Quenched free energy of a disordered three-state Potts chain in fields

Each site of an infinite chain has one of three colours. A step adds a site, with weight u, v or w for its colour, times x if it repeats the last one. Steps are independently of type A with (x, u) = (6, 3) or B with (x, u) = (2, 4), equally likely, and v = 1 and w = 2 throughout. Bound γ = lim ⟨ln Z⟩/N = −βf per step.

Bounds are rounded outwards (lower ones down, upper ones up), as are the least and greatest ratios below. Gaps come from the printed numbers.

The state is the last colour. From the old state (row) to the new (column), the transfer matrices are A = [18 1 2; 3 6 2; 3 1 12] and B = [8 1 2; 4 2 2; 4 1 4].

By Jensen, averaging Z itself bounds γ from above: (1/2)A + (1/2)B = [26 2 4; 7 8 4; 7 2 16]/2 has the characteristic polynomial 2λ³ − 50λ² + 351λ − 696 and top eigenvalue 14.6300, so γ ≤ 2.6831. Multiplying each type's matrix by some c > 0 only adds ⟨ln c⟩ to γ, but can improve this annealed bound (Morita). Annealing shifts the types' frequencies to 0.655 and 0.345, and c = (1, 2) counters that. It gives [34 3 6; 11 10 6; 11 3 20]/2, with eigenvalue 19.6957, and subtracting (1/2) ln 2 leaves γ ≤ 2.6339. Such weights on runs of 2, 3 and 4 steps give 2.6333632, 2.6333627 and 2.6333627. From below, ln Z is convex in the entries' logarithms, so each entry may be replaced by its geometric mean: [12 1 2; 3.464 3.464 2; 3.464 1 6.928] has eigenvalue 13.6265, and γ ≥ 2.6120.

End the product of matrices with the column e = (4, 2, 3), which doesn't change γ. A step M after the k steps W multiplies Z by a weighted mean of the ratios of WMe's components to We's, whatever came earlier. So the mean logarithms of the least and greatest ratio bound γ.
k = 0: Ae = (80, 30, 50): 15 to 20; Be = (40, 26, 30): 10 to 13. So (1/2) ln 15 + (1/2) ln 10 ≤ γ ≤ (1/2) ln 20 + (1/2) ln 13, or 2.505 ≤ γ ≤ 2.781.
k = 1: AAe = (1570, 520, 870): 52/3 to 157/8; ABe = (806, 336, 506): 403/40 to 56/5; BAe = (770, 480, 550): 55/3 to 77/4; BBe = (406, 272, 306): 203/20 to 136/13. So (1/4) ln(52/3) + (1/4) ln(403/40) + (1/4) ln(55/3) + (1/4) ln(203/20) ≤ γ ≤ (1/4) ln(157/8) + (1/4) ln(56/5) + (1/4) ln(77/4) + (1/4) ln(136/13), or 2.597 ≤ γ ≤ 2.675.
k = 2: AAAe = (30520, 9570, 15670): 1567/87 to 19.440; AABe = (15856, 5446, 8826): 10.099 to 10.474; ABAe = (15440, 6290, 9390): 18.557 to 19.157; ABBe = (8192, 3462, 5162): 10.163 to 577/56; BAAe = (14820, 9060, 10280): 1028/55 to 1482/77; BABe = (7796, 4908, 5584): 10.124 to 409/40; BBAe = (7740, 5140, 5760): 320/17 to 19.065; BBBe = (4132, 2780, 3120): 10.177 to 695/68. The unrounded ratios give 2.617 ≤ γ ≤ 2.645.
k = 3: AAAAe = (590270, 180320, 289170): 18.453 to 19.341; AAABe = (308506, 97896, 158926): 10.108 to 10.230; AABAe = (302990, 102840, 165290): 18.727 to 19.109; AABBe = (161242, 55672, 89982): 10.169 to 10.223; ABAAe = (296380, 119380, 176880): 18.837 to 19.196; ABABe = (156404, 64004, 95304): 10.129 to 10.176; ABBAe = (155980, 65580, 97480): 18.884 to 19.041; ABBBe = (83396, 35316, 52616): 10.180 to 10.202; BAAAe = (285070, 172560, 194330): 18.903 to 19.236; BAABe = (149946, 91968, 104174): 10.117 to 10.151; BABAe = (148590, 93120, 105610): 18.912 to 19.060; BABBe = (79322, 50016, 56878): 10.174 to 10.191; BBAAe = (148180, 97960, 109460): 19.003 to 19.145; BBABe = (78444, 52168, 58428): 10.134 to 10.150; BBBAe = (78580, 52760, 59140): 18.955 to 19.018; BBBBe = (42076, 28328, 31788): 10.182 to 10.190. The unrounded ratios give 2.626 ≤ γ ≤ 2.637.

Gaps are relative to the plain annealed bound's excess over the last row's midpoint, 0.0497.
k | sequences | γ ≥ | γ ≤ | gap | time
3 | 16 | 2.626 | 2.637 | 22% | <0.01 s
4 | 32 | 2.6304 | 2.6345 | 8.2% | <0.01 s
5 | 64 | 2.6321 | 2.6338 | 3.4% | <0.01 s
6 | 128 | 2.63283 | 2.63354 | 1.4% | <0.01 s
7 | 256 | 2.63314 | 2.63344 | 0.60% | <0.01 s
8 | 512 | 2.63326 | 2.63340 | 0.28% | <0.01 s
10 | 2,048 | 2.633345 | 2.633369 | 0.048% | 0.01 s
12 | 8,192 | 2.6333596 | 2.6333637 | 0.0082% | 0.06 s
14 | 32,768 | 2.63336207 | 2.63336279 | 0.0014% | 0.2 s

The periodic chain AB = [156 22 46; 56 17 26; 76 17 56] grows at 2.6310 per step, below γ. Long pure stretches, with eigenvalues 19.2106 and 10.1846, give 2.6382, above γ.